Temple's inequality for two bosons and an impurity on a square

The bonds ⟨ij⟩ are 1–2, 1–4, 2–3, 3–4. Two bosons hop with amplitude −t and an impurity with −t′. Two bosons on one site have energy U, and each boson on the impurity's site adds V. Enclose the lowest eigenvalue E₀ for
  (a) t = 1; t′ = 2; U = −2; V = −4
  (b) t = 1; t′ = 3; U = 3; V = 1

Bounds on energies and overlaps are rounded outwards (lower ones down, upper ones up). Percentages come from the rounded numbers as printed.

(a) Let ψ depend on the particles' sites, in the order named. No off-diagonal element is positive, so by Perron–Frobenius some ground state is nonnegative and has every symmetry. Up to the site permutations (1 2 3 4) and (1 3), and exchanging the bosons, the amplitudes (with their weights) are ψ₁ on [1,1,1] (4), ψ₂ on [1,1,2] (8), ψ₃ on [1,1,3] (4), ψ₄ on [1,2,1] (16), ψ₅ on [1,2,3] (16), ψ₆ on [1,3,1] (8), ψ₇ on [1,3,2] (8). The weight w counts the configurations that share an amplitude. H is symmetric for the squared norm Σ wψ², and ⟨H⟩ = Σ wψ(Hψ)/Σ wψ². On the amplitudes, H acts as
  (Hψ)₁ = −10ψ₁ − 4ψ₂ − 4ψ₄
  (Hψ)₂ = −2ψ₁ − 2ψ₂ − 2ψ₃ − 2ψ₄ − 2ψ₅
  (Hψ)₃ = −4ψ₂ − 2ψ₃ − 4ψ₅
  (Hψ)₄ = −ψ₁ − ψ₂ − 6ψ₄ − 2ψ₅ − ψ₆ − ψ₇
  (Hψ)₅ = −ψ₂ − ψ₃ − 2ψ₄ − 2ψ₅ − ψ₆ − ψ₇
  (Hψ)₆ = −2ψ₄ − 2ψ₅ − 4ψ₆ − 4ψ₇
  (Hψ)₇ = −2ψ₄ − 2ψ₅ − 4ψ₆

Delete row and column 1. What is left maps (3, 3, 5, 3, 5, 4) to (−28, −30, −48, −31, −52, −36), so none of its levels is below the smallest entry-by-entry ratio of the second vector to the first (Barta). By interlacing, the second level of these equations is at least β = −52/5. Then ⟨(H − E₀)(H − β)⟩ ≥ 0 gives E₀ ≥ ⟨H⟩ − σ²/(β − ⟨H⟩), for a state of variance σ² with ⟨H⟩ < β (Temple), while E₀ ≤ ⟨H⟩.

ψ = (4, 1, 1, 1, 1, 1, 0) has Hψ = (−48, −16, −10, −14, −7, −8, −8), and
  ⟨ψ|ψ⟩ = 64 + 8 + 4 + 16 + 16 + 8 = 116
  ⟨ψ|Hψ⟩ = −768 − 128 − 40 − 224 − 112 − 64 = −1336
  ⟨Hψ|Hψ⟩ = 9216 + 2048 + 400 + 3136 + 784 + 512 + 512 = 16608
So ⟨H⟩ = −1336/116 = −334/29 ≤ −11.5172 and σ² = 16608/116 − (1336/116)² ≈ 10.5256. In terms of the three sums, Temple's bound is (β⟨ψ|Hψ⟩ − ⟨Hψ|Hψ⟩)/(β⟨ψ|ψ⟩ − ⟨ψ|Hψ⟩), so E₀ ≥ [−(52/5)·(−1336) − 16608]/[−(52/5)·116 + 1336] = −1696/81 ≥ −20.9383.

ψ = (16, 5, 3, 5, 2, 2, 2) has Hψ = (−200, −62, −34, −59, −26, −30, −22), and
  ⟨ψ|ψ⟩ = 1024 + 200 + 36 + 400 + 64 + 32 + 32 = 1788
  ⟨ψ|Hψ⟩ = −12800 − 2480 − 408 − 4720 − 832 − 480 − 352 = −22072
  ⟨Hψ|Hψ⟩ = 160000 + 30752 + 4624 + 55696 + 10816 + 7200 + 3872 = 272960
So ⟨H⟩ = −22072/1788 = −5518/447 ≤ −12.3445 and σ² = 272960/1788 − (22072/1788)² ≈ 0.2750. Then E₀ ≥ [−(52/5)·(−22072) − 272960]/[−(52/5)·1788 + 22072] ≥ −12.4860. This state's squared overlap with the ground state is at least (β − ⟨H⟩)/(β − E₀) (Eckart), and so by the lower bound at least 0.932.

Hence −12.4860 ≤ E₀ ≤ −12.3445, a gap of 6.0% of the trial energy's depth below the best unsymmetrized configuration (at −10). Numerically (uncertified) E₀ ≈ −12.3702, so the lower bound has 82% of the slack.

(b) Now
  (Hψ)₁ = 5ψ₁ − 6ψ₂ − 4ψ₄
  (Hψ)₂ = −3ψ₁ + 3ψ₂ − 3ψ₃ − 2ψ₄ − 2ψ₅
  (Hψ)₃ = −6ψ₂ + 3ψ₃ − 4ψ₅
  (Hψ)₄ = −ψ₁ − ψ₂ − 2ψ₄ − 3ψ₅ − ψ₆ − ψ₇
  (Hψ)₅ = −ψ₂ − ψ₃ − 3ψ₄ − 3ψ₅ − ψ₆ − ψ₇
  (Hψ)₆ = −2ψ₄ − 2ψ₅ + ψ₆ − 6ψ₇
  (Hψ)₇ = −2ψ₄ − 2ψ₅ − 6ψ₆

Delete row and column 5. What is left maps (2, 2, 2, 3, 5, 5) to (−14, −12, −6, −20, −31, −36), so β = −36/5.

ψ = (2, 2, 2, 3, 4, 4, 4) has Hψ = (−14, −20, −22, −30, −33, −34, −38), and
  ⟨ψ|ψ⟩ = 16 + 32 + 16 + 144 + 256 + 128 + 128 = 720
  ⟨ψ|Hψ⟩ = −112 − 320 − 176 − 1440 − 2112 − 1088 − 1216 = −6464
  ⟨Hψ|Hψ⟩ = 784 + 3200 + 1936 + 14400 + 17424 + 9248 + 11552 = 58544
So ⟨H⟩ = −6464/720 = −404/45 ≤ −8.9777 and σ² = 58544/720 − (6464/720)² ≈ 0.7106. Then E₀ ≥ [−(36/5)·(−6464) − 58544]/[−(36/5)·720 + 6464] = −9.3775.

ψ = (7, 8, 9, 12, 14, 14, 15) has Hψ = (−61, −76, −77, −110, −124, −128, −136), and
  ⟨ψ|ψ⟩ = 196 + 512 + 324 + 2304 + 3136 + 1568 + 1800 = 9840
  ⟨ψ|Hψ⟩ = −1708 − 4864 − 2772 − 21120 − 27776 − 14336 − 16320 = −88896
  ⟨Hψ|Hψ⟩ = 14884 + 46208 + 23716 + 193600 + 246016 + 131072 + 147968 = 803464
So ⟨H⟩ = −88896/9840 = −1852/205 ≤ −9.0341 and σ² = 803464/9840 − (88896/9840)² ≈ 0.0370. Then E₀ ≥ [−(36/5)·(−88896) − 803464]/[−(36/5)·9840 + 88896] ≥ −9.0544. This state's squared overlap with the ground state is at least 0.989.

Hence −9.0544 ≤ E₀ ≤ −9.0341, a gap of 0.22% of the trial energy's depth below the best unsymmetrized configuration (at 0). Numerically E₀ ≈ −9.0374, so the lower bound has 84% of the slack.